Frustrating spins 1/2 and 5/2 on a ring of 6 with one edge capped

Sites 1, 2, 4, 5 have spin s = 5/2; sites 3, 6, 7 have spin s = 1/2. H = Σ J Sᵢ·Sⱼ over 8 bonds:
J = 2 on 3–4, 5–6
J = 1 on 1–6, 1–7, 2–3, 2–7
J = x on 1–2, 4–5
As x rises from 0, bound the first point x* at which the ground state's total spin changes.

Bounds are rounded outwards (lower ones down, upper ones up), and the intercepts and slopes of the states' lines are rounded up. Percentages come from the printed bounds.

Write H = A + xB. For x ≤ 0, Lieb–Mattis applies to the sublattices {1,2,4,5} and {3,6,7}, of spins 4×5/2 = 10 and 3×1/2 = 3/2, so S = 17/2. Let E be the lowest energy with S = 17/2, and F that of the other 11 sectors. Certified diagonalization (<0.1 s) gives, at x = 0:
S | multiplets | energy ≥ | slope ⟨B⟩ ≤
9/2 | 174 | −11.370 | −4.415
11/2 | 142 | −11.578 | −1.500
13/2 | 102 | −11.777 | 2.172
15/2 | 66 | −11.966 | 6.661
17/2 | 38 | −12.148 | 12.008
19/2 | 18 | −6.718 | 11.995
21/2 | 6 | 1.632 | 12.501
23/2 | 1 | 9.999 | 12.501
The 4 sectors left out have energy ≥ −11.152.

Split B into solvable pieces:
  S₁·S₂ ≥ −(5/2)×(5/2 + 1) = −8.75
  S₄·S₅ ≥ −(5/2)×(5/2 + 1) = −8.75
So B ≥ −8.75 − 8.75 = −17.5. By Weyl, F ≥ −11.966 − 17.5x while E's state at x = 0 gives E ≤ −12.147 + 12.008x, so x* ≥ 0.181/29.508 ≥ 0.00613.

E and F are concave, so they lie above their chords and below their states' lines ⟨A⟩ + x⟨B⟩. The spin holds while one of E's lines is under F's chords, and has changed once one of F's lines is under E's chords. A coarse scan first finds the spin changed at x = 0.5, so start there.
x = 0.5: E ≥ −6.244 with line −12.01 + 11.535x, and F ≥ −17.543 (S = 1/2) with line −9.863 − 15.358x.
  −12.147 + 12.008x minus F's chord is −0.181 at 0 and 11.4 at 0.5, so x* ≥ 0.5×0.181/11.581 ≥ 0.0078.
  S = 15/2's line from x = 0, −11.965 + 6.661x, minus E's chord is 0.183 at 0 and −2.3905 at 0.5, so x* ≤ 0.5×0.183/2.5735 ≤ 0.036.
x = 0.02: E ≥ −11.9077 with line −12.1475 + 11.9957x, and F ≥ −11.833 (S = 15/2) with line −11.9658 + 6.6438x.
  [0, 0.02] is safe: at worst, at 0.02, −11.907 < −11.833.
  −12.1475 + 11.9957x minus F's chord is −0.074586 at 0.02 and 11.39335 at 0.5, so x* ≥ 0.02 + 0.48×0.074586/11.467936 ≥ 0.023.
  −11.9658 + 6.6438x minus E's chord is 0.074776 at 0.02 and −2.3999 at 0.5, so x* ≤ 0.02 + 0.48×0.074776/2.474676 ≤ 0.035.
x = 0.04: E ≥ −11.6679 with line −12.1472 + 11.9836x, and F ≥ −11.7003 (S = 15/2) with line −11.9653 + 6.6272x.
  −12.1472 + 11.9836x minus F's chord is −0.074528 at 0.02 and 0.032444 at 0.04, so x* ≥ 0.02 + 0.02×0.074528/0.106972 ≥ 0.03393.
  −11.9653 + 6.6272x minus E's chord is 0.074944 at 0.02 and −0.032312 at 0.04, so x* ≤ 0.02 + 0.02×0.074944/0.107256 ≤ 0.03398.

So 0.03393 ≤ x* ≤ 0.03398. The width is 0.15% of the lower end, and Weyl's bound reached 18% of that end. To first order in x, S = 15/2 would cross at (−11.966 + 12.148)/(12.008 − 6.661) ≈ 0.0340. Classical spins start to cant near 0.0333. Further diagonalization finds a ground state with S = 15/2 at x = 0.0341; S = 1/2 at x = 0.5, 1, 1.5, 2, 3, 5 and 10.